Gap of a frustration-free condensate with 5 modes

N bosons with annihilators a, b, c, d, e have the Hamiltonian H/N, where H = B₁†B₁ + B₂†B₂ + B₃†B₃ and
B₁ = 4ac − b²
B₂ = 4ae − bd
B₃ = be − cd
Bound the least nonzero level Δ as N → ∞.

All bounds are rounded outwards (lower ones down, upper ones up). The percentage width comes from the printed bounds.

H is a sum of positive terms hᵢⱼ, one for each pair of particles. On monomials in the creation operators it acts by differentiation, and is an integer matrix. It conserves n(b) + 2n(c) − n(d) and n(b) + 2n(c) + n(e). Two particles: H = [[16,−8], [−4,2]] on ac,b²; H = [[16,−4], [−4,1]] on ae,bd; H = [[1,−1], [−1,1]] on be,cd; and H = 0 on any other pair. So a pair term has norm 18.

Upper bounds. A condensate φ on which every B vanishes has zero energy. Move one boson to an eigenvector of the weighted sum of ∇B∇Bᵀ/|φ|². That state is an eigenstate of H/N up to an error of order 1/√N, so each nonzero eigenvalue x is at least Δ. A search for condensates with low x gave these examples. By amplitudes a:b:c:d:e,
0:0:1:0:0 has [[16,0,0,0,0], [0,0,0,0,0], [0,0,0,0,0], [0,0,0,1,0], [0,0,0,0,0]], x³(x − 1)(x − 16) = 0, so Δ ≤ 1.
0:0:0:1:0 has [[0,0,0,0,0], [0,1,0,0,0], [0,0,1,0,0], [0,0,0,0,0], [0,0,0,0,0]], x³(x − 1)² = 0, so Δ ≤ 1.
0:0:0:0:1 has [[16,0,0,0,0], [0,1,0,0,0], [0,0,0,0,0], [0,0,0,0,0], [0,0,0,0,0]], x³(x − 1)(x − 16) = 0, so Δ ≤ 1.
0:0:1:0:1 has [[32,0,0,0,0], [0,1,0,−1,0], [0,0,0,0,0], [0,−1,0,1,0], [0,0,0,0,0]]/2, x³(x − 1)(x − 16) = 0, so Δ ≤ 1.
0:0:0:4:1 has [[16,−16,0,0,0], [−16,17,−4,0,0], [0,−4,16,0,0], [0,0,0,0,0], [0,0,0,0,0]]/17, x³(17x − 16)(17x − 33) = 0, so Δ ≤ 16/17.
4:4:1:48:12 has [[2320,−2336,64,−192,768], [−2336,2512,−704,180,−720], [64,−704,2560,48,−192], [−192,180,48,17,−68], [768,−720,−192,−68,272]]/2481, x³(2051787x² − 6352187x + 4386928) = 0, so Δ ≤ 1.040.

Lower bounds. H² sums products of pair terms that coincide (≥ 0), share one particle (T) or are disjoint (R ≥ 0). If T + tR ≥ κH for n particles and some fixed t, averaging over the n-subsets of N particles gives T + tR(n − 3)/(N − 3) ≥ κH(N − 2)/(n − 2). For large N the left side is at most H², so Δ ≥ κ/(n − 2). For n = 3, κ is the least generalized eigenvalue away from the zero mode. On the classes of connected states on which H acts, leaving out repeated spectra:
a²c,ab²: H = [[32,−8], [−8,2]], T = [[512,−128], [−128,32]], κ = 16
abc,b³: H = [[16,−24], [−4,6]], T = [[64,−96], [−16,24]], κ = 4
abe,acd,b²d: H = [[17,−1,−8], [−1,17,−8], [−4,−4,4]], T = [[48,0,−24], [0,32,−16], [−12,−8,10]], 18κ² − 85κ + 96 = 0, κ = (85 − √313)/36
ace,b²e,bcd: H = [[32,−8,−4], [−4,4,−1], [−4,−2,2]], T = [[512,−136,−60], [−68,10,12], [−60,24,3]], 3κ² − 40κ − 129 = 0, κ = (20 − √787)/3
ade,bd²: H = [[16,−8], [−4,2]], T = [[16,−8], [−4,2]], κ = 1
ae²,bde,cd²: H = [[32,−4,0], [−8,2,−2], [0,−1,2]], T = [[512,−68,8], [−136,19,−4], [8,−2,2]], κ² − 17κ + 15 = 0, κ = (17 − √229)/2
That proves nothing.
For n = 4, t = 1, κ is the least generalized eigenvalue away from the zero mode. On the worst classes of connected states on which H acts, leaving out repeated spectra:
a²c²,ab²c,b⁴: H = [[64,−8,0], [−16,18,−48], [0,−4,12]], T + R = [[3072,−512,384], [−1024,320,−576], [64,−48,120]], κ² − 58κ + 448 = 0, κ = 29 − √393
a²ce,ab²e,abcd,b³d: H = [[64,−8,−4,0], [−8,20,−1,−12], [−8,−2,18,−24], [0,−4,−4,9]], T + R = [[3072,−520,−252,192], [−520,202,44,−120], [−504,88,147,−192], [64,−40,−32,66]], 41κ³ − 2490κ² + 25677κ − 72234 = 0, κ = 5.295
a²e²,abde,acd²,b²d²: H = [[64,−4,0,0], [−16,18,−2,−16], [0,−1,18,−8], [0,−4,−4,6]], T + R = [[3072,−260,8,64], [−1040,163,−4,−96], [16,−2,66,−32], [64,−24,−16,28]], 19κ³ − 1073κ² + 7739κ − 14834 = 0, κ = 3.591
abce,ac²d,b³e,b²cd: H = [[33,−2,−24,−8], [−1,34,0,−8], [−4,0,9,−1], [−4,−8,−3,5]], T + R = [[657,−66,−552,−128], [−33,642,48,−160], [−92,16,66,20], [−64,−160,60,52]], 71κ³ − 2640κ² + 21837κ + 50316 = 0, κ = −1.863
abe²,acde,b²de,bcd²: H = [[34,−1,−8,0], [−2,33,−8,−8], [−8,−4,6,−2], [0,−4,−2,4]], T + R = [[674,−33,−176,24], [−66,593,−136,−144], [−176,−68,62,16], [24,−72,16,14]], 53κ³ − 1944κ² + 16460κ + 24007 = 0, κ = −1.263
ac²e,b²ce,bc²d: H = [[48,−8,−4], [−8,4,−2], [−4,−2,3]], T + R = [[1536,−264,−120], [−264,44,22], [−120,22,8]], 2κ² − 63κ − 33 = 0, κ = (63 − √4233)/4
ace²,b²e²,bcde,c²d²: H = [[48,−8,−4,0], [−4,6,−1,0], [−8,−4,3,−4], [0,0,−1,4]], T + R = [[1536,−272,−128,16], [−136,28,9,4], [−256,36,28,−20], [8,4,−5,12]], 4κ³ − 143κ² + 479κ − 104 = 0, κ = 0.2333
ad²e,bd³: H = [[16,−12], [−4,3]], T + R = [[32,−24], [−8,6]], κ = 2
ade²,bd²e,cd³: H = [[32,−8,0], [−8,3,−3], [0,−1,3]], T + R = [[544,−144,24], [−144,40,−12], [8,−4,6]], κ² − 19κ + 32 = 0, κ = (19 − √233)/2
ae³,bde²,cd²e: H = [[48,−4,0], [−12,3,−2], [0,−2,2]], T + R = [[1536,−136,8], [−408,40,−6], [24,−6,4]], κ² − 34κ + 62 = 0, κ = 17 − √227
That proves nothing.

Lower bounds on Δ as n grows. Knabe's version uses only the n-particle gap ε and the pair term's norm, and the other columns are κ/(n − 2):
n | largest matrix | gap ε of H ≥ | Knabe (ε − 18)/(n − 2) | t = 0 | t = 1 | t = 100 | seconds
3 | 3 | 2.966 | none | fails (≈ −2.7) | fails (≈ −2.7) | fails (≈ −2.7) | 0.03
4 | 4 | 3.933 | none | fails (≈ −1.1) | fails (≈ −0.93) | fails (≈ −0.26) | 0.05
5 | 6 | 4.9 | none | fails (≈ −0.32) | fails (≈ −0.026) | 0.395 | 0.1
7 | 9 | 6.822 | none | 0.300 | 0.580 | 0.783 | 0.5
10 | 16 | 9.691 | none | 0.630 | 0.863 | 0.9355 | 1
15 | 31 | 14.45 | none | 0.794 | 0.9367 | 0.9367 | 3

So 0.9367 ≤ Δ ≤ 16/17, a width of 0.48% of the upper bound. A worst state (uncertified) at n = 15, t = 100 has mean composition <1:<1:6:93:1%, against 0:0:0:94:6% for the best condensate above.